He⁺ in a hard sphere with a cubic field

In atomic units and without spin, H = ½p² − 2/r + 0.03(x⁴ + y⁴ + z⁴ − 3x²y² − 3y²z² − 3z²x²) in the continuum ball r < 3, with ψ = 0 at its wall. Enclose E, the lowest level with L_z ≡ 0 mod 4, even parity in y and even parity in z. Levels are counted within that sector.

Bounds are rounded outwards (lower ones and floors down, upper ones up). Gaps come from the printed numbers.

Split off U = 0.03(x⁴ + y⁴ + z⁴ − 3x²y² − 3y²z² − 3z²x²), which is at least −1.62 in the ball. The rest separates, and local energies bound its first levels:
level | orbital (m) | at least | with U = −1.62
1 | 1s | −1.998 | −3.618
2 | 2s | 0.050 | −1.570
3 | 3d (0) | 0.721 | −0.899
4 | 3s | 2.526 | 0.906

Try f = (3 − r)Y(0, 0), where Y(ℓ, m) are normalized spherical harmonics with Condon–Shortley signs, taken real and going as cos mφ.
  (x⁴ + y⁴ + z⁴ − 3x²y² − 3y²z² − 3z²x²)Y(0, 0) = r⁴[(√35/21)Y(4, 4) + (1/3)Y(4, 0)], and ⟨r⁴⟩ = 135/14.
With ⟨½p²⟩ = 5/9 and ⟨1/r⟩ = 5/6, E ≤ 5/9 − 5/3 ≤ −1.111, and the variance is 1.397. Temple's bound E ≥ ⟨H⟩ − variance/(ρ − ⟨H⟩) needs a floor ρ under level 2 but above ⟨H⟩, and −1.570 is too low.

To raise it, replace U by sU − 1.62(1 − s), so that every level rises with s. A floor ρ for one level then stays valid at larger s. There, each negative root of (H − ρ)v = μ(H − ρ)²v in a basis gives a floor ρ + 1/μ for one of the levels below (Lehmann). With 100 polynomials, and each s chosen beforehand from their Ritz values:
s | floor used | new floors, from level 1 | seconds, given the matrices
1 | 0.906 for level 4 | −1.998, 0.031, 0.830 | 0.004
With ρ = 0.031 as the floor for level 2, the single function f gives about −1.1111 − 1.397/1.142, so E ≥ −2.4.

Lehmann's lower bound is Temple's for the best mixture. Here it and Ritz's upper bound use polynomials in r, x, y and z that vanish at the wall, and Δ ≈ 2.03 is the distance to level 2.
degree | functions | Lehmann from −1.570 | Lehmann from 0.031 | Ritz | gap/Δ | seconds, given the matrices
1 | 1 | no bound | −2.4 | −1.1 | 0.64 | 0.003
2 | 2 | −80 | −2.34 | −1.59 | 0.37 | 0.003
3 | 4 | −6.8 | −2.26 | −1.88 | 0.19 | 0.003
4 | 6 | −3.3 | −2.21 | −1.97 | 0.12 | 0.003
5 | 10 | −2.16 | −2.027 | −1.995 | 0.016 | 0.003
7 | 20 | −1.99827 | −1.99768 | −1.99752 | 7.9e-5 | 0.003
9 | 35 | −1.9975418 | −1.9975359 | −1.9975346 | 6.4e-7 | 0.004

The best function has ⟨x⁴ + y⁴ + z⁴ − 3x²y² − 3y²z² − 3z²x²⟩ ≈ −0.0282 (f has 0), and its largest weights are 0.999913 on Y(0, 0), 5.1e-5 on Y(4, 0) and 3.6e-5 on Y(4, 4) (uncertified).

Scaling the applied field:
factor | steps in s | level 2's floor before | after | lower | upper
0.1 | 0 | −0.112 | −0.112 | −1.99712 | −1.99711
0.3 | 1 | −0.436 | 0.049 | −1.99715 | −1.99714
0.7 | 1 | −1.084 | 0.041 | −1.99732 | −1.99731
1 | 1 | −1.570 | 0.031 | −1.99754 | −1.99753
1.3 | 2 | −2.056 | 0.018 | −1.99783 | −1.99782